Weighted clusters for the spin-1 bilinear-biquadratic model on the ruby lattice with centred hexagons, J = (1, 1, 1), b = −1

Spins 1 sit on the infinite ruby lattice with centred hexagons. Its 2D cell has seven sites (A, B1 to B6), and B5(0,1) is B5 shifted by (0,1) cells. Each cell's 18 bonds form three symmetry classes:
class 1, J₁ = 1: B1–B2, B1–B3, B2–B3, B4–B5, B4–B6, B5–B6 (making triangles)
class 2, J₂ = 1: B1–B4, B1–B5(0,1), B2–B4(1,0), B2–B6(0,1), B3–B5(1,0), B3–B6 (making hexagons)
class 3, J₃ = 1: A–B1, A–B2(−1,0), A–B3(−1,1), A–B4, A–B5(0,1), A–B6(−1,1) (spokes, making six-arm stars)
H = Σ J [Sᵢ·Sⱼ + b (Sᵢ·Sⱼ)²] counts each bond once, with b = −1 and ħ = 1. Bound the ground-state energy per site, e.

Bounds are rounded outwards (lower ones down, upper ones up). Unless stated otherwise, gaps and percentages come from the printed numbers.

Let c₁, c₂, c₃ be the means of ⟨S·S⟩ over each class and q₁, q₂, q₃ those of ⟨(S·S)²⟩ over each class. Then e = (6/7)c₁ + (6/7)c₂ + (6/7)c₃ − (6/7)q₁ − (6/7)q₂ − (6/7)q₃. One bond has S·S = −2, −1, 1 at total spin 0, 1, 2, with levels −6, −2, 0. Term by term, e ≥ −(18/7) × 6 > −15.4286.

Any state bounds e from above. These repeat a unit along the given cell vectors, perhaps with commuting or disjoint gates on top, so that interval arithmetic can evaluate them on the infinite lattice.
optimized unit | repeated by | e ≤
21 unentangled spins | (1,1) (1,−2) | −5.7391
three 7-site clusters | (1,1) (1,−2) | −6.5226
three 7-site clusters joined by six 3-site gates | (1,1) (1,−2) | −6.8527

For Anderson's cluster bound, spread one cell's total couplings, 6 for c₁, 6 for c₂, 6 for c₃, −6 for q₁, −6 for q₂ and −6 for q₃, over the matching terms in a cluster, to make an operator W. Averaged over its symmetry copies, ⟨W⟩ = 7e in the ground state, so e ≥ λ/7 for its lowest eigenvalue λ. The weights can be tuned, and other terms added with weights that cancel over equivalent places, since neither changes that average. These are five of 36 clusters tried with tuned weights, each the best trade-off of bound and simplicity in its size range, except IV, picked as a weaker contrast:
I, B1 with its five neighbours: B1, A, B4, B5(0,1), B2, B3
II, A with four of its six neighbours and two further sites: A, B1, B4, B5(0,1), B6(−1,1), B2, B3
III, A with five of its six neighbours and two further sites: A, B1, B4, B5(0,1), B2(−1,0), B3(−1,1), B2, B3
IV, a square with four of its eight neighbours: B1, B3, B6, B4, B2, B5, A, A(1,−1)
V, A with five of its six neighbours and four further sites: A, B1, B4, B5(0,1), B2(−1,0), B3(−1,1), B2, B3, B6, B6(0,1)

The table has certified lower bounds on e, with the number of free weights in brackets. The gap is from a row's best bound to the best trial state's energy, relative to 3.4241, that state's depth below the infinite-temperature energy −24/7.
cluster | sites | bonds by class | equal weights | tuned weights | added pair terms | added four-site terms | gap | seconds
I | 6 | 3+2+3 | −8.9005 | −7.4600 (4) | none free | none free | 18% | 0.2
II | 7 | 3+2+4 | −8.7724 | −7.4329 (6) | −7.3504 (8) | −7.3500 (9) | 15% | 0.7
III | 8 | 3+4+5 | −8.3445 | −7.3792 (8) | −7.3499 (12) | −7.3431 (23) | 14% | 3
IV | 8 | 6+2+4 | −8.1446 | −8.0597 (2) | −8.0327 (4) | −8.0323 (5) | 34% | 0.8
V | 10 | 5+6+5 | −8.1235 | −7.3448 (12) | −7.2905 (26) | not run | 13% | 39
On V, tuned weights close 61% of the gap from −8.1235 and added pair terms 4.3%. The 7 sites of II beat the 8 of IV by 0.6823.

Number the sites of III from 1 to 8. Each row's terms share its weight evenly.
for | terms | equal weight | mean in a ground state of that W | tuned weight
c₁ | 2–7, 2–8 | 4 | −0.087 | 3.3
c₁ | 7–8 | 2 | −1.822 | 2.7
c₂ | 2–3, 2–4 | 3 | −0.914 | 4.7
c₂ | 3–5, 4–6 | 3 | −1.489 | 1.3
c₃ | 1–2 | 1.2 | −0.962 | 0.6
c₃ | 1–3, 1–4 | 2.4 | 0.393 | 4.3
c₃ | 1–5, 1–6 | 2.4 | −0.871 | 1.1
q₁ | 2–7, 2–8 | −4 | 1.749 | −7.2
q₁ | 7–8 | −2 | 3.822 | 1.2
q₂ | 2–3, 2–4 | −3 | 2.481 | −6.6
q₂ | 3–5, 4–6 | −3 | 3.307 | 0.6
q₃ | 1–2 | −1.2 | 2.627 | −5.5
q₃ | 1–3, 1–4 | −2.4 | 1.519 | 0.4
q₃ | 1–5, 1–6 | −2.4 | 2.543 | −0.9
Equal weights let q₁ be 1.749 on 2–7 but 3.822 on the equivalent 7–8. Tuning gives these two terms the weights −3.6 and 1.2, and both means become 2.202 in a mixture of the tuned W's lowest states. For total Sᶻ = 0, 1, 2, 3, 4, W's lowest levels are −51.6787, −51.6787, −51.6787, −51.6387, −51.4030, and no other sector goes below the least of them. With these rounded weights, interval Cholesky factorization proves W ≥ −51.6787, so e ≥ −7.3827. The table's −7.3792 comes from a separate certificate, with the weights tuned to seven decimals.

That optimum still tells apart operators that the lattice makes equivalent. Added terms equalize the sets (a) and (b) in turn.
set | added terms | mean just before its turn | weight
(a) | S·S on 2–5, 2–6 | 0.486 | −2.8
(a) | S·S on 3–4 | 0.618 | 2.3
(a) | S·S on 5–6 | 0.404 | 0.5
(b) | (S·S)² on 2–5, 2–6 | 1.455 | −3.2
(b) | (S·S)² on 3–4 | 1.503 | 1.1
(b) | (S·S)² on 5–6 | 1.503 | 2.1
The 14 earlier weights are now 2.9, 3.1, 6.5, −0.5, 2.4, 6.2, −2.6, −7.4, 1.4, −5.6, −0.4, −4.2, 2.4, −4.2. With this rounding, W ≥ −51.4620, so e ≥ −7.3518, a gain of 0.0309. With unrounded weights, the two steps bring 52% and 48% of the gain. The table's −7.3499 comes from a separate certificate, with the weights tuned to seven decimals.

The best lower bound is the table's entry for V with added pair terms, whose certificate isn't printed. So −7.2905 ≤ e ≤ −6.8527, which is 1.1136 to 1.5514 below the unentangled state's −5.7391.
uncertified mean | optimum of cluster V | best trial state | difference × coefficient in e
c₁ | −0.5370 | −0.4405 | 0.0827
c₂ | −0.7933 | −0.6110 | 0.1563
c₃ | −0.3710 | −0.3360 | 0.0300
q₁ | 2.1884 | 2.1479 | 0.0347
q₂ | 2.4388 | 2.3211 | 0.1009
q₃ | 2.1769 | 2.1383 | 0.0331
The last column adds up to 0.4377, which differs from cluster V's gap of 0.4378 owing to rounding.

Retuning cluster III, without added terms, at other values of b gives these bounds, beside some of its uncertified means:
b | e ≥ | q₁ | q₂ | q₃
−1.75 | −11.8377 | 2.30 | 2.43 | 2.26
−1.5 | −10.3427 | 2.27 | 2.44 | 2.24
−1.25 | −8.8554 | 2.24 | 2.45 | 2.22
−0.75 | −5.9204 | 2.14 | 2.46 | 2.15
−0.5 | −4.4908 | 2.05 | 2.45 | 2.07
0 | −1.9239 | 1.62 | 2.11 | 1.19
Used as a trial state at another b, the original ground state has energy e + ((6/7)q₁ + (6/7)q₂ + (6/7)q₃)(b + 1), which can't be below that row's bound. Since e ≤ −6.8527, b = 0 gives (6/7)q₁ + (6/7)q₂ + (6/7)q₃ ≥ (−1.9239 + 6.8527)/1 ≥ 4.928 and b = −1.75 gives (6/7)q₁ + (6/7)q₂ + (6/7)q₃ ≤ (−11.8377 + 6.8527)/(−0.75) ≤ 6.647.